14 repelling beads joined by 16 springs into two beads bridged by strands of 1, 5, 5 and 5 springs

Classical beads a to n move in three dimensions. Each of the springs ab, af, bc, cd, cj, cn, de, dg, dk, ef, gh, hi, ij, kl, lm, mn has the energy r²/2, and each of the 91 pairs of beads adds 1/r, r being their distance. Springs can cross. Enclose the lowest energy E₀.

Bounds are rounded outwards (lower ones down, upper ones up), the best c down, and energies in other dimensions up. Gaps come from the printed bounds.

For any w > 0, 1/r ≥ m(w) − wr²/2 with m = (3/2)w^(1/3), and equality at w = 1/r³. Giving each pair a weight w leaves Σ m(w) plus a quadratic form in the positions, with the matrix Ω = L − L(w), where L is the springs' graph Laplacian and L(w) that of the weights. So Ω ⪰ 0 proves E₀ ≥ Σ m(w).

Equal weights. The degrees are 2, 2, 4, 4, 2, 2, 2, 2, 2, 2, 2, 2, 2, 2, and det(λ − L) = λ(λ² − 3λ + 1)²(λ² − 5λ + 5)²(λ² − 6λ + 7)(λ³ − 10λ² + 27λ − 16). Its lowest nonzero root, 0.382, must cover the eigenvalue 14w of L(w), so w = 0.02728 (rounded down) and E₀ ≥ 41.09.

Paths. There are 16, 24, 27, 18, 6 pairs at graph distances D = 1, 2, 3, 4, 5. Try w = c/D³. By Cauchy–Schwarz a pair's r² is at most D times the sum of r² along a shortest path, so it loads each spring there by c/D², shared equally among such paths. The loads, divided by c, are
cd: 1 + 6/4 + (21/2)/9 + 6/16 + 2/25 = 4.1217
bc cj cn de dg dk: 1 + 4/4 + (15/2)/9 + 6/16 + 2/25 = 3.2883
ab ef gh ij kl mn: 1 + 2/4 + (7/2)/9 + 4/16 + 2/25 = 2.2189
af hi lm: 1 + 2/4 + (3/2)/9 + 2/16 + (4/3)/25 = 1.845
Loads up to 1 keep Ω ⪰ 0, so c ≈ 0.2426. The unrounded c gives m ≈ 0.9355, 0.4678, 0.3118, 0.2339, 0.1871 and E₀ ≥ 39.94. Testing Ω directly allows c = 0.4282, for 48.27.

Free weights. E is convex in the Gram matrix of the beads, so its minimum in 13 dimensions is easy to find, and its unrounded distances give the best w, here rounded down.
pairs | D | r | w | m
ab ef gh ij kl mn | 1 | 1.337 | 0.417 | 1.1206
af hi lm | 1 | 1.249 | 0.512 | 1.2000
bc cj cn de dg dk | 1 | 1.607 | 0.24 | 0.9322
cd | 1 | 1.712 | 0.199 | 0.8757
ac ci cm df dh dl | 2 | 2.769 | 0.047 | 0.5413
ae bf gi hj km ln | 2 | 2.202 | 0.0936 | 0.6811
bd ce cg ck dj dn | 2 | 2.603 | 0.0567 | 0.5763
bj bn eg ek gk jn | 2 | 2.709 | 0.0502 | 0.5533
ad cf ch cl di dm | 3 | 3.132 | 0.0325 | 0.4787
aj an bi bm eh el fg fk gl hk in jm | 3 | 3.839 | 0.0176 | 0.3902
be gj kn | 3 | 2.449 | 0.068 | 0.6122
bg bk ej en gn jk | 3 | 3.652 | 0.0205 | 0.4105
ag ak bh bl ei em fj fn gm hn ik jl | 4 | 4.219 | 0.0133 | 0.3554
ai am fh fl hl im | 4 | 4.780 | 0.00915 | 0.3137
ah al fi fm hm il | 5 | 4.940 | 0.00829 | 0.3036
Ω has the diagonal 0.801, 0.922, 2.672, 2.672, 0.922, 0.801, 0.922, 0.801, 0.801, 0.922, 0.922, 0.801, 0.801, 0.922, and exact elimination finds only the positive pivots 0.801, 0.497, 1.61, 2.37, 0.639, 0.04, 0.524, 0.303, 0.152, 0.01, 0.174, 0.01, 0.01. So E₀ ≥ 50.727. Weights of 14 digits (0.02 s) give 50.760728, and with the best of 150 descents in 3D,
50.760728 ≤ E₀ ≤ 50.760729.

Relative to the upper bound, the gap is 19% with equal weights, 21% with paths, 4.9% with the best c and under 0.0001% with free weights. The relaxed optimum spans 3 dimensions (numerically), with Σx² = 30.2, 30.2, 12.8 along its principal axes. The best energies found in 1D (73.6984) and in 2D (52.8099) obey the same bound.